Two qubits with XY exchange, and one mode with transverse coupling

With Pauli matrices X, Y, Z and an untruncated oscillator a, in units of a's quantum,
H = 0.5(Z₁ + Z₂) + 0.25(X₁X₂ + Y₁Y₂) + a†a + 0.8X₂(a + a†).
Bound the ground energy E from below, by sums of squares and by constraints on the ground state's moments.

Bounds are rounded outwards (lower ones down, upper ones up). Gaps and percentages come from the printed numbers, unless stated otherwise.

H is real and commutes with Z₁Z₂(−1)^(a†a). A Ritz state with up to 10 quanta gives E ≤ −1.40501339, which is S ≈ 0.405 below the uncoupled level at −1.000. Dropping the square A†A with A = 0.8X₂ + a leaves −0.64 + 0.5(Z₁ + Z₂) + 0.25(X₁X₂ + Y₁Y₂), so E ≥ −1.6400, a gap of 0.58 S.

Any other squares A†A may be dropped too, if what remains acts on the qubits alone. Letting A combine a, a† and qubit operators of the same symmetry gives −1.4513, closing 80% of that gap. Further terms in A, the best pair first, with the runners-up in brackets:
Z₁Z₂a and Z₁Z₂a†: −1.4147, 96% closed (in their place, the pair with Z₂a would reach about −1.4152 and that with Y₁Y₂a −1.4370).
X₁X₂a and X₁X₂a†: −1.4136, 96% closed (in their place, the pair with Y₁Y₂a would reach about −1.4136 and that with Z₁a −1.4145).
iY₁X₂a and iY₁X₂a†: −1.4120, 97% closed (in their place, the pair with Z₁a would reach about −1.4120 and that with Y₁Y₂a −1.4123).

Pruned and rounded, such a certificate is H = R + Σ Qᵢⱼvᵢ†vⱼ, with Q positive semidefinite and given by its lower triangle:
v = (X₁, X₂, iY₁Z₂, iZ₁Y₂, a, a†, Z₁Z₂a, Z₁Z₂a†),
Q = [0.03; 0.048, 0.411; 0.023, 0.077, 0.03; 0.077, 0.253, 0.048, 0.411; −0.025, 0.339, 0.025, 0.061, 0.473; 0.025, 0.061, 0.025, 0.061, 0, 0.027; 0.025, 0.061, −0.025, 0.339, −0.025, 0, 0.473; 0.025, 0.061, 0.025, 0.061, 0, 0.025, 0, 0.027].
Expanding reproduces H's terms with oscillators, here up to adjoints:
X₂a: 0.339 + 0.061 + 0.339 + 0.061 = 0.8
a†a: 0.473 + 0.027 + 0.473 + 0.027 = 1
X₁a: −0.025 + 0.025 − 0.025 + 0.025 = 0
iY₁Z₂a: −0.025 + 0.025 − 0.025 + 0.025 = 0
iZ₁Y₂a: −0.061 + 0.061 − 0.061 + 0.061 = 0
Z₁Z₂a†a: −2·0.025 + 2·0.025 = 0
What remains is R = −0.936 + 0.5(Z₁ + Z₂) + 0.058(X₁X₂ − Y₁Y₂) + 0.502Z₁Z₂, whose lowest eigenvalue gives E ≥ −1.441. This short version closes 85% of the first gap.

Allowing every A that is linear in the oscillator is the same as minimizing ⟨H⟩ over moments of degree 2 with all ⟨A†A⟩ ≥ 0, and gives −1.4120. An eigenstate also has ⟨[H, O]⟩ = 0, which that optimum violates. Of the most violated cases, these four gain most, with shares from unrounded bounds:
[H, iY₁X₂a†a] = 0.8i(Y₁a − Y₁a†) − 0.5(Z₁a†a − Z₂a†a) + X₁X₂a†a − Y₁Y₂a†a has the mean 0.11. Imposed alone, it closes 54% of what is left.
[H, X₁a] = −0.8X₁X₂ − X₁a + iY₁a − 0.5iZ₁Y₂a has the mean 0.046. Imposed alone, it closes 36% of what is left.
[H, Z₁X₂a] = −0.8Z₁ − 0.5iY₁a − Z₁X₂a + iZ₁Y₂a has the mean −0.055. Imposed alone, it closes 34% of what is left.
[H, X₁X₂a²] = −1.6X₁a − 2X₁X₂a² + i(X₁Y₂a² + Y₁X₂a²) has the mean −0.11. Imposed alone, it closes 32% of what is left.
A ground state has ⟨O†[H, O]⟩ ≥ 0 as well, since O cannot lower its energy. One case limits the fourth moment:
O = a²: ⟨1.6X₂a†²a + 2a†²a²⟩ ≤ 0.

In the table O runs over the products whose commutator fits the degree, and ⟨Oᵢ†[H, Oⱼ]⟩ is a positive matrix.
constraints | moments | lower bound | gap/S | time
degree 2: squares | 27 | −1.4120 | 0.017 | 9 ms
and [H, O] | 27 | −1.40573 | 0.0018 | 10 ms
and O†[H, O] | 27 | −1.40501343 | 9.9e-8 | 40 ms
degree 4: squares alone | 65 | −1.4120 | 0.017 | 30 ms
and O†[H, O] for O = a² | 65 | −1.40521 | 4.9e-4 | 20 ms
and [H, O] | 65 | −1.405036 | 5.6e-5 | 20 ms
and O†[H, O] | 65 | −1.40501342* | 7.4e-8 | 80 ms
*Proved, but the solver was too inaccurate to tell whether these constraints give more.
Squares of degree 4 alone gain nothing, as their quartic terms cannot cancel. The solver's residuals are bounded with the ground state's ‖aᵏψ‖ ≤ 0.8ᵏ, which follows from taking those powers for O. Maximizing ⟨H⟩ under the last row's constraints gives E ≤ −1.4050133 with no trial state.

With ⟨H⟩ held below the Ritz bound, the sixth row encloses these moments of the equal mixture of ground states:
moment | first row's optimum (uncertified) | proved
⟨Z₁⟩ | −0.971 | [−0.9629, −0.9627]
⟨Z₂⟩ | −0.605 | [−0.6056, −0.6051]
⟨X₁X₂⟩ | −0.187 | [−0.1988, −0.1984]
⟨Y₁Y₂⟩ | −0.005 | [−0.0200, −0.0197]
⟨X₂a⟩ | −0.615 | [−0.5893, −0.5890]
⟨a²⟩ | 0.492 | [0.4712, 0.4715]
⟨a†a⟩ | 0.408 | [0.3761, 0.3765]